Kambe's coupling scheme for a Heisenberg magnet on a tetrahedron

Site i has spin sᵢ and spin vector Sᵢ (ħ = 1). Find the lowest eigenvalue E₀, and the fields h at which the magnetization jumps when −hΣᵢ Sᵢᶻ is added, for
  (a) H = 2S₁·S₂ + 3S₁·S₃ + 3S₁·S₄ + 3S₂·S₃ + 3S₂·S₄ + 2S₃·S₄, with all spins 3/2
  (b) H = 6S₁·S₂ + S₁·S₃ + S₁·S₄ + S₂·S₃ + S₂·S₄ + S₃·S₄, with all spins 1/2
  (c) H = 3S₁·S₂ + S₁·S₃ + S₁·S₄ + S₂·S₃ + S₂·S₄ + 4S₃·S₄, with all spins 1
  (d) H = −S₁·S₂ + S₁·S₃ + S₁·S₄ + S₂·S₃ + S₂·S₄ + S₃·S₄, with all spins 1/2

(a) Let A = S₁ + S₂, B = S₃ + S₄, S = A + B. Then
  H = 2S₁·S₂ + 2S₃·S₄ + 3A·B = −(1/2)A² − (1/2)B² + (3/2)S² − 15.
These squares commute, a group of spin p has the square p(p + 1), and only the triangle rule ties their spins. For each spin of each group, keep the least sum of the terms within it, with the spins of its two parts that reach it:
  For A, spin 0 gives 0; 1 gives −1; 2 gives −3; 3 gives −6
  For B, spin 0 gives 0; 1 gives −1; 2 gives −3; 3 gives −6
  For S, spin 0 from (3, 3) gives −6 − 6 = −12; 1 from (3, 3) gives −6 − 6 + 3 = −9; 2 from (3, 3) gives −6 − 6 + 9 = −3; 3 from (3, 3) gives −6 − 6 + 18 = 6; 4 from (3, 3) gives −6 − 6 + 30 = 18; 5 from (3, 3) gives −6 − 6 + 45 = 33; 6 from (3, 3) gives −6 − 6 + 63 = 51

So E₀ = −12 − 15 = −27, at total spin 0. Every square is at its own optimum. The slopes of the lower convex hull of the last line are the fields: the magnetization jumps to 1 at h = 3, to 2 at h = 6, to 3 at h = 9, to 4 at h = 12, to 5 at h = 15 and to 6 at h = 18.

(b) With the same groups,
  H = 6S₁·S₂ + S₃·S₄ + A·B = (5/2)A² + (1/2)S² − 21/4.
The least partial sums are
  For A, spin 0 gives 0; 1 gives 5
  For B, spin 0 gives 0; 1 gives 0
  For S, spin 0 from (0, 0) gives 0; 1 from (0, 1) gives 1; 2 from (1, 1) gives 5 + 3 = 8

So E₀ = −21/4, at total spin 0. Every square is at its own optimum. The magnetization jumps to 1 at h = 1 and to 2 at h = 7.

(c) With the same groups,
  H = 3S₁·S₂ + 4S₃·S₄ + A·B = A² + (3/2)B² + (1/2)S² − 14.
The least partial sums are
  For A, spin 0 gives 0; 1 gives 2; 2 gives 6
  For B, spin 0 gives 0; 1 gives 3; 2 gives 9
  For S, spin 0 from (0, 0) gives 0; 1 from (1, 0) gives 2 + 1 = 3; 2 from (1, 1) gives 2 + 3 + 3 = 8; 3 from (2, 1) gives 6 + 3 + 6 = 15; 4 from (2, 2) gives 6 + 9 + 10 = 25

So E₀ = −14, at total spin 0. Every square is at its own optimum. The magnetization jumps to 1 at h = 3, to 2 at h = 5, to 3 at h = 7 and to 4 at h = 10.

(d) With the same groups,
  H = −S₁·S₂ + S₃·S₄ + A·B = −A² + (1/2)S².
The least partial sums are
  For A, spin 0 gives 0; 1 gives −2
  For B, spin 0 gives 0; 1 gives 0
  For S, spin 0 from (1, 1) gives −2; 1 from (1, 0) gives −2 + 1 = −1; 2 from (1, 1) gives −2 + 3 = 1

So E₀ = −2, at total spin 0. Every square is at its own optimum. The magnetization jumps to 1 at h = 1 and to 2 at h = 2.